Second-order bounds on the dipole moment μ_z of cyanogen bromide

Cyanogen bromide, BrCN, is linear, in the order Br–C–N along z. It has Br–C = 1.79 Å and C–N = 1.16 Å. Ĥ is the Coulomb Hamiltonian of 10 electrons (38 more are frozen) in 8 orbitals: 12σ² 4π⁴ 5π⁴ of Hartree–Fock (RHF) in cc-pVDZ, and the span of their 3 most occupied MP2 natural virtuals. Its rounded integrals define a finite-basis problem, not the continuum one. Energies are in Eh, with totals counted from E(RHF) = −2664.673 Eh. The Fock levels are 12σ −0.578 (83% on N), 4π −0.555 (41% on Br), 5π −0.446 (56% on Br), 6π 0.302 (50% on C) and 13σ 0.883. Percentages are uncertified weights of orbitals on atoms and, below, of vectors in excitations i → a of the RHF determinant (only the largest are listed).

ψ is the lowest of 326 ¹A₁ states (in C₂v), and A is the dipole moment μ_z, Σqz over all charges q, about the centre of nuclear charge (in D). Operators are projected on these states. Enclose ⟨A⟩ in ψ with a width quadratic in the error of the trial states φ: configuration interaction truncated by excitation rank. A sharp floor under the second level may be used. Bounds are rounded outwards. Widths are taken from the printed bounds; other table entries, intermediate steps and diagnostics use unrounded values.

As exceptions, shares of the width and ratios quoted in the text come from the printed numbers. The bound s on the sine of φ's angle to ψ is rounded up.

The one-electron matrix of A has the rounded eigenvalues −11.31, −11.01 (×2), −8.05, −5.45 (×2), 3.15 (×2), and the frozen electrons add 40.03. Filling the unrounded ones from either end with 5 pairs gives A₋ = −53.7 ≤ A ≤ A₊ = 14.8. The second ¹A₁ level (72% 5π → 6π), rounded down, is β = 0.306. A verified Cholesky factorization of Ĥ − β plus a rank-one term proves that only ψ lies below it (this step needs the whole matrix, and is not timed below). Let E and a be the means in φ, r = (Ĥ − E)φ, σ = ‖r‖ and f = (A − a)φ. By Temple and Eckart, the sine of φ's angle to ψ is at most s = σ/√(σ² + (β − E)²).

For x ⊥ φ, subtracting [Ĥ, |x⟩⟨φ| − |φ⟩⟨x|] from A leaves ⟨A⟩ unchanged since ψ is an eigenstate (the hypervirial theorem). In φ, the mean becomes a′ = a − 2⟨r, x⟩ and the spread ρ = ‖f − Kx‖, where K is Ĥ − E projected off φ. Splitting ψ along and across φ then puts ⟨A⟩ between a′ ∓ 2sρ + s²(A∓ − a′ ∓ 2σ‖x‖), and solving Kx ≈ f removes the term linear in s.

CISDTQ has E = −0.1042 and σ = 0.01707, so s = 0.01707/√(0.01707² + 0.4102²) ≈ 0.0416. It has a = −3.128, ‖f‖ = 5.501 and ⟨r, f⟩ = −0.000766. On f, K has mean 0.75855 and root mean square 0.81155, so the best multiple is x = (0.75855/0.81155²) f = 1.15 f, with ρ = 5.501×√(1 − (0.75855/0.81155)²) ≈ 1.96. With x minimizing ρ among m vectors f, Kf, …:
m | ms | ρ | ‖x‖ | a′ | 2sρ | lower | upper
0 | – | 5.50 | 0 | −3.128 | 0.457 | −3.7 | −2.6
1 | 0.7 | 1.96 | 6.34 | −3.126 | 0.163 | −3.38 | −2.93
2 | 2 | 0.768 | 7.95 | −3.124 | 0.0639 | −3.28 | −3.02
4 | 4 | 0.177 | 8.35 | −3.126 | 0.0147 | −3.23 | −3.07
8 | 5 | 0.0218 | 8.38 | −3.126 | 0.00181 | −3.22 | −3.09
16 | 7 | 5.07×10⁻⁵ | 8.38 | −3.126 | 4.21×10⁻⁶ | −3.22 | −3.09

At m = 8 the bounds are −3.126 − 0.00181 − 0.00173×(50.57 + 0.29) and −3.126 + 0.00181 + 0.00173×(17.93 + 0.29). The two terms in ρ are then 2.8% of the width, against 83% at m = 0. The last x is 89% 5π → 6π, and its largest contributions to a′ − a are 0.00050 (12σ 5π⁴ → 6π⁴ 13σ), 0.00049 (12σ 4π³ 5π → 6π⁴ 13σ) and 0.00046 (12σ 4π 5π³ → 6π⁴ 13σ).

Diagonalization gives −3.13, from which these errors are counted. Each row uses the first m within 15% of its best width (before clipping to A's range), and the last column divides its width by 0.0875, the distance from RHF's −3.2132 to the uncertified true −3.1257 (A₋ or A₊ marks a bound no better than that):
φ | dimension | σ | s | error of a | of the last a′ | width at m = 0 | m used | lower | upper | relative width
RHF | 1 | 0.428 | 0.814 | −0.088 | −0.12 | 64 | 1 | −47 | A₊ | 710
CISD | 43 | 0.132 | 0.311 | −0.016 | −0.0070 | 15 | 4 | −8.5 | −0.9 | 87
CISDT | 127 | 0.130 | 0.306 | −0.012 | −0.0080 | 14 | 4 | −8.2 | −1.1 | 81
CISDTQ | 249 | 0.0171 | 0.0416 | −0.0020 | −7.3×10⁻⁵ | 1.1 | 8 | −3.22 | −3.09 | 1.5
CISDTQ5 | 308 | 0.0162 | 0.0394 | −0.00023 | −8.6×10⁻⁵ | 0.98 | 8 | −3.21 | −3.09 | 1.4

From CISD to CISDTQ5, s falls 7.9-fold, the plain width 15-fold and the corrected one 63-fold. ⟨A⟩ is negative, as CISD is the first to prove, so that the N end is the negative one. Of the uncertified shift, 0.087, changes of occupation (chiefly 12σ −0.018, 4π −0.055, 5π −0.061, 6π +0.119 and 13σ +0.014) supply −0.536. The other 0.623 is off-diagonal, A_pq times the density matrix, with its largest term from 4π–5π (4×5.62×0.0283 ≈ 0.64).

Changing Br–C from 1.79 Å, with new orbitals, CISDTQ5 gives:
Br–C | RHF | range | s | m | ρ | a′ | lower | upper
1.60 Å | −3.326 | [−50.9, 15.1] | 0.043 | 8 | 0.016 | −3.25 | −3.34 | −3.21
2.10 Å | −3.386 | [−56.6, 20.4] | 0.030 | 8 | 0.010 | −3.224 | −3.271 | −3.203
2.40 Å | −3.816 | [−64.6, 25.6] | 0.047 | 8 | 0.049 | −3.20 | −3.34 | −3.12
2.90 Å | −4.641 | [−79, 26] | 0.23 | 4 | 0.40 | −2.7 | −7.0 | −0.9